Lowest level of a bridge between two quantum wells with 100 meV barriers

In this cross-section the outer rectangles reach to infinity. The inner columns are 8, 4 and 6 nm wide, and the inner row is 8 nm high.

  1   [2]   3   [4]   5
  6   [7]  [8]  [9]  10
 11  [12]  13  [14]  15

Brackets mark the well material, with V = 0 and effective mass m = 0.35. Elsewhere V = 100 meV and m = 0.4. Bound the lowest level E of −∇·c∇ + V in the plane, where c = (38.1/m) meV·nm², and its binding energy below the continuum of the quantum wells. Where is the coarse lower bound's slack?

Bounds, including those on the binding energy, are rounded outwards (lower ones down, upper ones up). Gaps and binding energies come from the printed bounds.

In meV and nm, c = 108.9 in the well and 95.25 outside. Motion along any one column or row costs at least that line's one-dimensional lowest level ε.

line | well widths | ε ≥
column 1, 6, 11 | no well | 100
column 2, 7, 12 | unbounded | 0
column 3, 8, 13 | 8 nm | 10.2
column 4, 9, 14 | unbounded | 0
column 5, 10, 15 | no well | 100
row 1, 2, 3, 4, 5 | 8 nm and 6 nm | 10.2
row 6, 7, 8, 9, 10 | 18 nm | 2.6
row 11, 12, 13, 14, 15 | 8 nm and 6 nm | 10.2

The outermost lines put the continuum's edge between 10.2042 and 10.2043. With ε as the potential along the other axis, and the smaller c throughout, the adiabatic bound is E ≥ 5.3 by columns and 6.3 by rows. Hard walls around an 8 nm strip give E ≤ 108.9×π²/64 ≤ 16.8, too high to show binding.

Hersch's method gives each shared border its own number p, and adds p∫ψ² over that border to the energy on one side and −p∫ψ² on the other, which changes nothing in total. Each rectangle then separates into intervals with these Robin coefficients at their ends (c∂ψ/∂n + pψ = 0), and E is at least the lowest rectangle's level. The table gives each interval's two coefficients and its ground state, with rounded constants and coordinates measured within the rectangle, and adds up the exact levels, each rounded down.

rectangle | x ends: ground state | y ends: ground state | level ≥
1 | (open, −92): exp(0.966x) | (−6, open): exp(−0.0630y) | 100 − 88.9 − 0.4 = 10.7
2 | (92, 66): sin(0.294x + 0.34) | (−14, open): exp(−0.129y) | 9.4 − 1.9 = 7.5
3 | (−66, −56): cosh(0.731(4−x) − 1.1) | (−62, open): exp(−0.651y) | 100 − 50.9 − 40.4 = 8.7
4 | (56, 92): sin(0.356(6−x) + 0.40) | (−26, open): exp(−0.239y) | 13.8 − 6.3 = 7.5
5 | (−92, open): exp(−0.966x) | (−12, open): exp(−0.126y) | 100 − 88.9 − 1.6 = 9.5
6 | (open, −94): exp(0.987x) | (6, 6): cos(0.120y − 0.48) | 100 − 92.8 + 1.3 = 8.5
7 | (94, 8): sin(0.209x + 0.24) | (14, 14): cos(0.165y − 0.66) | 4.7 + 2.9 = 7.6
8 | (−8, 8): exp(−0.0735x) | (62, 62): sin(0.279y + 0.46) | −0.6 + 8.4 = 7.8
9 | (−8, 94): sin(0.159(6−x) + 0.18) | (26, 26): cos(0.212y − 0.85) | 2.7 + 4.8 = 7.5
10 | (−94, open): exp(−0.987x) | (12, 12): cos(0.164y − 0.66) | 100 − 92.8 + 2.5 = 9.7
11 | (open, −92): exp(0.966x) | (open, −6): exp(0.0630y) | 100 − 88.9 − 0.4 = 10.7
12 | (92, 66): sin(0.294x + 0.34) | (open, −14): exp(0.129y) | 9.4 − 1.9 = 7.5
13 | (−66, −56): cosh(0.731(4−x) − 1.1) | (open, −62): exp(0.651y) | 100 − 50.9 − 40.4 = 8.7
14 | (56, 92): sin(0.356(6−x) + 0.40) | (open, −26): exp(0.239y) | 13.8 − 6.3 = 7.5
15 | (−92, open): exp(−0.966x) | (open, −12): exp(0.126y) | 100 − 88.9 − 1.6 = 9.5

Hence E ≥ 7.5, set by rectangles 2, 4, 9, 12 and 14. Subdividing tightens this. Each row below uses the optimal p on its grid for the lower bound, and Rayleigh–Ritz with piecewise biquadratic functions for the upper one. Those end in exponential tails.

parts per inner side | per open side | numbers p | lower | upper | gap/binding | time
1 | 1 | 22 | 7.740 | 8.828 | 53% | 4 ms
2 | 2 | 104 | 7.953 | 8.221 | 13% | 10 ms
4 | 4 | 448 | 8.082 | 8.153 | 3.4% | 30 ms
8 | 8 | 1856 | 8.127 | 8.146 | 0.92% | 0.1 s
16 | 17 | 8068 | 8.1401 | 8.1447 | 0.22% | 0.8 s

It binds by 2.0595 to 2.0642 meV (the table divides by the first), where the adiabatic bound allows 4.0 and the certificate 2.8.

With undivided rectangles, the best p makes all 15 levels equal, and their Lagrange multipliers act as probabilities. On the best trial state the 15 inequalities have a total slack of 8.1447 − 7.740 ≈ 0.40. The shares, uncertified, are:

rectangle | multiplier | trial probability | slack
7 | 38.3% | 41.7% | 23.7%
8 | 19.1% | 17.6% | 7.2%
2, 12 (each) | 13.9% | 13.1% | 11.3%
9 | 10.2% | 10.1% | 6.3%
4, 14 (each) | 1.5% | 1.3% | 4.1%
3, 13 (each) | 0.5% | 0.6% | 15.9%
the other six together | 0.6% | 0.6% | 0.2%